CN¹²⁺ at a bond length of 0.8, 3pπ state: a lower bound for an excited state, by cutting at its nodes

An electron moves around two fixed nuclei on the z axis: A, of charge 7, at z = −0.4, and B, of charge 6, at z = 0.4. Its distances are a from A and b from B. In atomic units, without the constant Coulomb energy between A and B,
  H = −∇²/2 + V, with V = −7/a − 6/b.
Use the prolate spheroidal coordinates λ = 5(a + b)/4 and μ = 5(a − b)/4, and let p = λ² − μ², so that λ ≥ 1, −1 ≤ μ ≤ 1 and V = 5μ/(2p) − 65λ/(2p). The eigenfunctions with angular momentum 1 about the axis can be taken to be (x + iy) times a function of λ times a function of μ. E is the energy of the one with one node in λ and no nodes in μ, named here by its united-atom limit. Numerically, E ≈ −6.91833 (computed). The task is to prove E ≥ −6.93 without a basis set.

With the factor x + iy taken out, 0.32p(H + 6.93) acts as the sum of
  L = −(λ² − 1)∂²/∂λ² − 4λ∂/∂λ + 2.2176λ² − 10.4λ and
  M = −(1 − μ²)∂²/∂μ² + 4μ∂/∂μ + 0.8μ − 2.2176μ².
Let F be L's eigenvalue with one node, and G be M's with no nodes. If −6.93 is replaced by a higher energy, F + G falls, because p > 0, and it vanishes at E. So the claim is that F + G ≥ 0. Numerically F ≈ 0.5311 and G ≈ −0.5077, so the two lower bounds can afford to lose 0.0234 between them.

To bound an eigenvalue with n nodes, cut the range at any n points. Vanishing there is n conditions, so by the min–max principle the eigenvalue is at least the lowest of the pieces' own lowest eigenvalues, for functions that vanish at the cuts. Nothing is lost if the cuts are at the true nodes. By Barta's inequality, a piece's lowest eigenvalue is at least the infimum of w = Lφ/φ, or Mφ/φ, for any smooth φ that is positive inside it. Take φ to be exp(−S) times a factor that vanishes at the cuts, with separate coefficients in S on each piece. Each round works on one variable, and first tries moving its cuts, if any are free to move. If there are none, or that wins back too little of the loss, it adds a term instead. The terms to try are drawn at random from a short list, with some constants sized from the computed mean of λ on its outermost piece. They are judged by the total over the pieces, since moving the cuts can share out a gain. Optimized values are only computed. The losses come from the printed numbers, as does the final percentage, which is rounded up.

A hydrogen-like 3p orbital with this energy has its radial node at r ≈ 0.537. At that distance from the axis in the midplane, λ = √(1 + 6.25r²), so first cut at λ = 1.7. With only λ in S, some piece has no bound (computed), so include ln(λ) too.
On 1 ≤ λ ≤ 1.7, with φ = (1.7 − λ) exp(−αλ − β ln(λ)),
  w = −β(λ² − 1)/λ² + 4β + (4α − 10.4)λ + 2.2176λ² − 2β(λ² − 1)/(λ(1.7 − λ)) − 2α(λ² − 1)/(1.7 − λ) + 4λ/(1.7 − λ) − (β/λ + α)²(λ² − 1).
The best choice is α ≈ 1.85 and β ≈ −0.170, for which inf w ≈ 4.3.
On λ ≥ 1.7, with φ = (λ − 1.7) exp(−αλ − β ln(λ)),
  w = −β(λ² − 1)/λ² + 4β + (4α − 10.4)λ + 2.2176λ² + 2β(λ² − 1)/(λ(λ − 1.7)) + 2α(λ² − 1)/(λ − 1.7) − 4λ/(λ − 1.7) − (β/λ + α)²(λ² − 1).
The best choice is α ≈ 1.07 and β ≈ 1.25, for which inf w ≈ −3.3.

μ needs no cut.
On −1 ≤ μ ≤ 1, with φ = exp(−αμ),
  w = −α²(1 − μ²) + (0.8 − 4α)μ − 2.2176μ².
The best choice is α ≈ 0.200, for which inf w ≈ −2.22.

Round 1. The bounds lose 3.8 on F and 1.7 on G, so work on F. The lowest piece is λ ≥ 1.7. A piece's level rises as it shrinks, so adjust the cut numerically, towards equal bounds. Rounded, the new cut is at λ = 2.024, and inf w on the pieces is 0.5094 and 0.5080.

Round 2. The bounds lose 0.023 on F and 1.7 on G, so work on G. The best S is about 0.2μ, for which w is −1.8, −0.6, 0.0, −0.4 and −1.4 at μ = −0.9, −0.5, 0, 0.4 and 0.8. Try another term in S:
  term | inf w
  ln(1 + μ²) | −0.770
  μ⁶ | −1.266
  μ⁴ | −1.002
Keep ln(1 + μ²), so that S = αμ + β ln(1 + μ²).

Round 3. The bounds lose 0.023 on F and 0.26 on G, so work on G. The best S is about 0.2μ − 0.362 ln(1 + μ²), for which w is −0.57, −0.42, −0.76, −0.34 and −0.33 at μ = −0.9, −0.5, 0, 0.4 and 0.8. Try another term in S:
  term | inf w
  μ⁶ | −0.5862
  ln(2 − μ) | −0.6335
  μ² | −0.5363
  1/(2 + μ) | −0.6641
Keep μ², so that S = αμ + β ln(1 + μ²) + γμ².

Round 4. The bounds lose 0.023 on F and 0.029 on G, so work on G. The best S is about 0.238μ − 0.23μ², for which w is −0.337, −0.528, −0.517, −0.510 and −0.535 at μ = −0.9, −0.5, 0, 0.4 and 0.8. Try another term in S:
  term | inf w
  ln(2 − μ) | −0.5113
  1/(2 + μ) | −0.5164
  μ⁴ | −0.5295
  μ³ | −0.5094
Keep μ³, so that S = αμ + β ln(1 + μ²) + γμ² + δμ³.

Round 5. The bounds lose 0.023 on F and 0.0017 on G, so work on F. An attempt to move the cut gains little. The piece whose bound is furthest below its own computed level is λ ≥ 2.024, where the best S is about 1.45894λ − 0.307 ln(λ), for which w is 0.603, 0.547, 0.515, 1.449 and 8.254 at λ = 2.1, 2.8, 4, 7.2 and 13.4. Try another term in S:
  term | inf w on each piece
  λ² | 0.5190, 0.5080
  λ³ | 0.5179, 0.5080
  ln(5 + λ) | 0.5198, 0.5265
  1/(5 + λ) | 0.5203, 0.5419
On the unbounded piece, λ² or λ³ would send w to −∞, so neither is ever used there, and the last entry in such a row is just the old bound.
Keep 1/(5 + λ), which has the highest total, so that S = αλ + β ln(λ) + γ/(5 + λ).

The bounds are now about 0.5203 and −0.5094, whose sum is safely positive. So it is enough to prove F ≥ 0.515 and G ≥ −0.515. On each piece, try subsets of the terms, and keep the fewest that leave room for rounding. Round their coefficients one at a time, optimizing the rest again. With these rounded coefficients, each piece's inequality is one for a polynomial on an interval, and is proved by Bernstein subdivision:
  1 ≤ λ ≤ 2.024: φ = (2.024 − λ) exp(−S) with S = 1.503λ − 0.11 ln(λ) + 7/(5 + λ) gives w ≥ 0.515
  λ ≥ 2.024: φ = (λ − 2.024) exp(−S) with S = 1.478λ − 0.18 ln(λ) + 4/(5 + λ) gives w ≥ 0.515
  −1 ≤ μ ≤ 1: φ = exp(−S) with S = 0.232μ − 0.018 ln(1 + μ²) − 0.21μ² − 0.013μ³ gives w ≥ −0.515
Hence F + G ≥ 0, and E ≥ −6.93, which is within 0.17% of the computed E.